Bounds on Li₂He⁶⁺ (line, R = 1.5 bohr) carried over from other molecules

Two electrons move in the continuum around fixed nuclei: Li(1), He and Li(2) lie on a line in that order, with spacing R, where R = 1.5. In atomic units Ĥ = h₁ + h₂ + 1/r₁₂, with h = −∇²/2 − 3/r_Li(1) − 2/r_He − 3/r_Li(2). Energies omit the nuclear repulsion, 2·6/1.5 + 9/3 = 11. The point group is D∞h, of whose rotations about the z axis only multiples of 45° are used to sort the states. How well do certified results for other charges and sizes bound the energy E of its lowest singlet and triplet, with no new integral?

Bounds are rounded outwards (lower ones down, upper ones up), with L/κ and its weighted sum rounded down and the cost of missing charge up. Percentages come from the printed numbers.

Let another molecule have the certified lower bound L, and fit on some of these centres when enlarged κ times. Scaling gives κT − ΣZ/r + 1/r₁₂ ≥ L/κ with its charges Z, where T is the kinetic energy. Averaging over equivalent placings shares those charges out. From a library of solved molecules of comparable charge and size, a linear program picks some, with weights w that use no more repulsion than Ĥ has (Σw ≤ 1), and leave a share t = 1 − Σwκ ≥ 0 of T. If charges totalling z are missing once w is rounded down, they and tT are bounded like a hydrogenic atom, which costs z²/t for singlets and 5z²/(8t) for triplets. Then E is at least Σ wL/κ less that cost. Each row names a molecule, its charges and the centres that it is put on, and κ is the first two centres' distance here over that in the molecule (rounded up if irrational).

singlets of diatomics | L | κ | Z at Li(1) | Z at He | L/κ | w
Be₂⁶⁺ (4, 4) on Li(1), Li(2) | −18.805 | 3/2.5 = 1.2 | 4 | 0 | −15.671 | 0.5
C₂¹⁰⁺ (6, 6) on Li(1), He | −44.857 | 1.5/1.25 = 1.2 | 3 | 6 | −37.381 | 1/3
weighted sum |  | 1 | 3 | 2 | −20.2959 | 5/6

No charge is missing, so E ≥ −20.2959.

singlets of up to three centres | L | κ | Z at Li(1) | Z at He | L/κ | w
He₂H³⁺ (2, 1, 2) on Li(1), He, Li(2) | −5.416 | 1.5/2.5 = 0.6 | 2 | 1 | −9.027 | 0.294
He₃⁴⁺ (2, 2, 2) on Li(1), He, Li(2) | −7.305 | 1.5/2 = 0.75 | 2 | 2 | −9.740 | 0.205
Be₂H⁷⁺ (4, 1, 4) on Li(1), He, Li(2) | −23.084 | 1.5/0.8 = 1.875 | 4 | 1 | −12.312 | 0.102
Be₂Li⁹⁺ (4, 3, 4) on Li(1), He, Li(2) | −23.817 | 1.5/1.25 = 1.2 | 4 | 3 | −19.848 | 0.397
weighted sum |  | 0.9978 | 2.994 | 1.997 | −13.7862 | 0.998

With z = 2·0.006 + 0.003 and t = 0.0022, E ≥ −13.7862 − 0.1023 = −13.8885. From above, the library's best singlet trial function for this shape, that of Be₂Li⁹⁺ (4, 3, 4) on Li(1), He, Li(2), with κ = 1.2, has T ≤ 14.942, 1/r₁₂ ≤ 0.459 and Σ1/r ≥ 4.194 at Li(1)/Li(2) and 1.887 at He, so E ≤ 14.942/1.2² + (0.459 − 6·4.194 − 2·1.887)/1.2 ≤ −13.356.

triplets of diatomics | L | κ | Z at Li(1) | Z at He | L/κ | w
Be₂⁶⁺ (4, 4) on Li(1), Li(2) | −18.805 | 3/2.5 = 1.2 | 4 | 0 | −15.671 | 0.5
C₂¹⁰⁺ (6, 6) on Li(1), He | −44.837 | 1.5/1.25 = 1.2 | 3 | 6 | −37.365 | 1/3
weighted sum |  | 1 | 3 | 2 | −20.2905 | 5/6

No charge is missing, so E ≥ −20.2905.

triplets of up to three centres | L | κ | Z at Li(1) | Z at He | L/κ | w
He₂H³⁺ (2, 1, 2) on Li(1), He, Li(2) | −5.416 | 1.5/2.5 = 0.6 | 2 | 1 | −9.027 | 11/54
He₃⁴⁺ (2, 2, 2) on Li(1), He, Li(2) | −7.153 | 1.5/2 = 0.75 | 2 | 2 | −9.538 | 10/27
Be₂Li⁹⁺ (4, 3, 4) on Li(1), He, Li(2) | −23.803 | 1.5/1.25 = 1.2 | 4 | 3 | −19.836 | 19/54
C₂¹⁰⁺ (6, 6) on Li(1), Li(2) | −44.837 | 3/1.25 = 2.4 | 6 | 0 | −18.683 | 2/27
weighted sum |  | 1 | 3 | 2 | −13.7347 | 1

No charge is missing, so E ≥ −13.7347. From above, the library's best triplet trial function for this shape, that of Be₂Li⁹⁺ (4, 3, 4) on Li(1), He, Li(2), with κ = 1.2, has T ≤ 15.131, 1/r₁₂ ≤ 0.443 and Σ1/r ≥ 4.231 at Li(1)/Li(2) and 1.841 at He, so E ≤ 15.131/1.2² + (0.443 − 6·4.231 − 2·1.841)/1.2 ≤ −13.346.

Solving this system directly shows the losses. In brackets is each bound's distance from the direct upper bound, relative to the ionization energy (the ion's ground energy, from a separate trial function, less this level's upper bound: −6.968 + 13.466 = 6.498 for ¹Σg⁺, −6.968 + 13.457 = 6.489 for ³Σu⁺):

spin | direct enclosure | direct, without electron repulsion | carried lower bounds | carried upper bound
singlet | [−13.4663453, −13.4663207] | −13.940 (7.3%) | −20.2959 (105%), −13.8885 (6.5%) | −13.356 (1.7%)
triplet | [−13.4572022, −13.4571586] | −13.833 (5.8%) | −20.2905 (105%), −13.7347 (4.3%) | −13.346 (1.7%)